Exact dimer ground states of a spin-(1, 1, ½, ½) chain with two dimers per cell

Each cell n ∈ ℤ has spins aₙ, bₙ, cₙ and dₙ of lengths 1, 1, ½ and ½ (ħ = 1), in that order. With Tₙ = aₙ + bₙ and Uₙ = cₙ + dₙ,

H = D + λV, D = Σₙ [0.5 Tₙ² + Uₙ²], V = Σₙ [dₙ·Tₙ₊₁ + 2 aₙ₊₁·Tₙ − dₙ·Uₙ₊₁ + 2 dₙ₊₁·Uₙ].

Singlets on these dimers have energy 0. Bracket the range −λ₋ ≤ λ ≤ λ₊ in which no state is lower.

Bounds are rounded outwards (lower ones down, upper ones up). Percentages come from the printed bounds.

If C is a spin, or a sum of spins, outside a dimer of total spin T, and has length at most ℓ, then −r T²/2 ≤ C·T ≤ ℓ T²/2, with r = 1 for ℓ = ½ and ℓ + 1 otherwise, the triplet being the worst case. H ≥ 0 as long as each dimer's term in D pays for its terms in λV.

For λ > 0, the terms of V, grouped by dimer, obey (dₙ₋₁ + aₙ₊₁)·Tₙ + aₙ₊₁·Tₙ ≥ −(5/2 + 2) Tₙ²/2 and 2 dₙ₊₁·Uₙ − dₙ₋₁·Uₙ ≥ −(2 + 1/2) Uₙ²/2, so λ₊ ≥ 2/9. H is also the sum of the translates of

0.5 T₂² + 0.99 U₁² + 0.01 U₂² + λ[d₁·T₂ + 2 a₃·T₂ − d₁·U₂ + 2 d₂·U₁],

which on c₁…a₃ first turns negative at |λ| = 0.2467 for total spin 0, 0.2473 for 1, 0.2679 for 2 and 0.9562 for 3 (and no sooner for any other), so λ₊ ≥ 0.246.

Any state with ⟨λV⟩ < 0 wins once |λ| > ⟨D⟩/|⟨V⟩|. Trial states that gained little or nothing are left out. As a product state that repeats every cell, couple b₁ with a₂ to a singlet, so that ⟨b₁·a₂⟩ = −2; couple c₁ with d₁ to a singlet, so that ⟨c₁·d₁⟩ = −3/4. Per cell this has ⟨D⟩ = 2 and ⟨V⟩ = −4, so λ₊ ≤ 1/2. The best state of a finite run, with singlets elsewhere, gives λ₊ ≤ 0.4934 on a₁…b₂ (total spin 1), 0.4760 on c₁…b₃ (1) and 0.4757 on c₁…d₃ (1). Matrix-product states of bond dimension χ give λ₊ ≤ 0.9584/2.3881 ≤ 0.4014 (χ = 4), 0.7783/2.1647 ≤ 0.3596 (χ = 8) and 0.7267/2.1068 ≤ 0.345 (χ = 16). Sharing each term among its copies in a cluster, equally or optimally, gives these lower bounds on λ₊:

best cluster tried of each length | equal shares | optimized | short of 0.345 by | time
c₁…a₃ | 0.244 | 0.246 | 29% | 0.05 s
c₁…b₃ | 0.246 | 0.271 | 21% | 0.2 s
a₁…a₃ | 0.237 | 0.317 | 8.1% | 1 s
d₁…a₄ | 0.246 | 0.317 | 8.1% | 8 s

So 0.317 ≤ λ₊ ≤ 0.345. The lower bound comes from the row a₁…a₃, and the upper from the state with χ = 16, by separate certificates that are not printed.

For λ < 0, the terms of −V, grouped by dimer, obey −(dₙ₋₁ + aₙ₊₁)·Tₙ − aₙ₊₁·Tₙ ≥ −(3/2 + 1) Tₙ²/2 and dₙ₋₁·Uₙ − 2 dₙ₊₁·Uₙ ≥ −(1 + 1) Uₙ²/2, so λ₋ ≥ 2/5. H is also the sum of the translates of

0.5 T₂² + 0.875 U₁² + 0.125 U₂² + λ[d₁·T₂ + 2 a₃·T₂ − d₁·U₂ + 2 d₂·U₁],

which on c₁…a₃ first turns negative at |λ| = 0.5187 for total spin 1, 0.4722 for 2, 0.5743 for 3 and 0.7305 for 4 (and no sooner for any other), so λ₋ ≥ 0.472.

As a product state that repeats every cell, couple c₁ with d₁ to a singlet, so that ⟨c₁·d₁⟩ = −3/4; point a₁, b₁ up. Per cell this has ⟨D⟩ = 3 and ⟨V⟩ = 4, so λ₋ ≤ 3/4. Finite runs give λ₋ ≤ 0.6838 on a₁…b₂ (total spin 1), 0.6408 on c₁…b₃ (1) and 0.6403 on c₁…d₃ (1). Matrix-product states give λ₋ ≤ 2.2085/3.5058 ≤ 0.63 (χ = 4), 1.3296/2.3651 ≤ 0.5622 (χ = 8), 0.7310/1.4043 ≤ 0.5206 (χ = 16) and 0.7168/1.3817 ≤ 0.5188 (χ = 32). Clusters give these lower bounds on λ₋:

best cluster tried of each length | equal shares | optimized | short of 0.5188 by | time
c₁…a₃ | 0.458 | 0.472 | 9.0% | 0.07 s
c₁…b₃ | 0.338 | 0.475 | 8.4% | 0.2 s
a₁…a₃ | 0.426 | 0.483 | 6.9% | 1 s
d₁…a₄ | 0.439 | 0.484 | 6.7% | 7 s

So 0.484 ≤ λ₋ ≤ 0.5188. The lower bound comes from the row d₁…a₄, and the upper from the state with χ = 32, by separate certificates that are not printed.